Effective mass along ∇z from the ground state's density, in a hexagonal lattice with space group P6/mmm

In the infinite continuum, H = −∇² + (∇²√ρ)/√ρ has ground state √ρ, where

ρ = 1 + 0.2 C₁
C₁ = [cos x + cos y + cos(x − y)] cos z

The coordinates are the phases of the reciprocal basis vectors, in which ∇² = ∂x² + ∂x∂y + ∂y² + 1.5∂z². For small k along ∇z the lowest band is φ|k|². Bound φ = m/m*, which is also a mean-field condensate's superfluid fraction at this density.

Bounds are rounded outwards (lower ones down, upper ones up). Percentages come from the printed numbers.

For periodic u, the state √ρ exp(iκ(z + u)) has energy κ²J, where J = ⟨ρ|∇(z + u)|²⟩ is a mean over the cell. The best u is exact to order κ², so φ = min J/1.5. Term by term, 0.4 ≤ ρ ≤ 1.6, so φ ≥ 0.4. By Cauchy–Schwarz, any conserved current also gives a lower bound. A uniform one gives φ ≥ 1/⟨1/ρ⟩ ≥ 0.96, and straight streamlines (Leggett) the mean of each line's harmonic mean, φ ≥ 0.96. At fixed z, ρ averages to 1, so no u(z) improves on φ ≤ 1.

Any u has a residual r = ∇·ρ∇(z + u), and correcting it would lower J by exactly ⟨r (−∇·ρ∇)⁻¹ r⟩. Replacing ρ there by its extremes puts the minimum between J − R/0.4 and J − R/1.6, where R = ⟨r (−∇²)⁻¹ r⟩. These five waves are needed, with −∇²f = tf:

wave | t | mean square
f₁ = [cos x + cos y + cos(x − y)] sin z | 2.5 | 3/4
f₂ = sin 2z | 6 | 1/2
f₃ = [cos x + cos y + cos(x − y)] sin 2z | 7 | 3/4
f₄ = [cos(2x − y) + cos(x − 2y) + cos(x + y)] sin 2z | 9 | 3/4
f₅ = [cos 2x + cos 2y + cos(2x − 2y)] sin 2z | 10 | 3/4

∇z·∇C₁ = −1.5 f₁. So u = 0 has r = −0.3 f₁ and R = 0.3²×(3/4)/2.5 ≈ 0.02700, giving 0.955 ≤ φ ≤ 0.989, which gains nothing from below. Next vary u in f₁.

−∇·(C₁∇f₁) = (9/4) f₂ + (7/4) f₃ + (9/4) f₄ + (5/4) f₅

With coefficient c₁, J = 1.5 + 0.45 c₁ + 1.875 c₁². Near its minimum, u = −0.12 f₁ has J ≈ 1.473000 and
r = 0.054 f₂ + 0.042 f₃ + 0.054 f₄ + 0.03 f₅.
Then R ≈ 0.000743 (33% from f₄, 33% from f₂, 25% from f₃ and the rest from f₅), so 0.98076 ≤ φ ≤ 0.98170. The best u has the symmetry of ∇z·∇ρ, and all such waves up to a cutoff give:

symmetrized waves in u | J/1.5 ≤ | φ ≥ | φ ≤ | width/(1 − φ) | time
2 with t ≤ 2.5 | 0.98201 | 0.98076 | 0.98170 | 5.1% | 1 ms
5 with t ≤ 6 | 0.98184 | 0.98098 | 0.98163 | 3.5% | 0.9 ms
11 with t ≤ 13 | 0.981483 | 0.981410 | 0.981465 | 0.30% | 0.9 ms
26 with t ≤ 22.5 | 0.9814516 | 0.9814460 | 0.9814502 | 0.023% | 1 ms
58 with t ≤ 40.5 | 0.98144904 | 0.98144884 | 0.98144899 | 0.00081% | 2 ms

So 1.01890165 ≤ m*/m ≤ 1.01890182. Second order in ρ − 1 gives 1 − 0.02700/1.5, which is provably too high, by about 3.0% of 1 − φ. Along ∇x, φ lies in [0.9938, 0.9939], so that direction is lighter.

Changing the modulation gives:

ρ | second order | certified φ
1 + 0.1 C₁ | 0.9955 | [0.9954, 0.9955]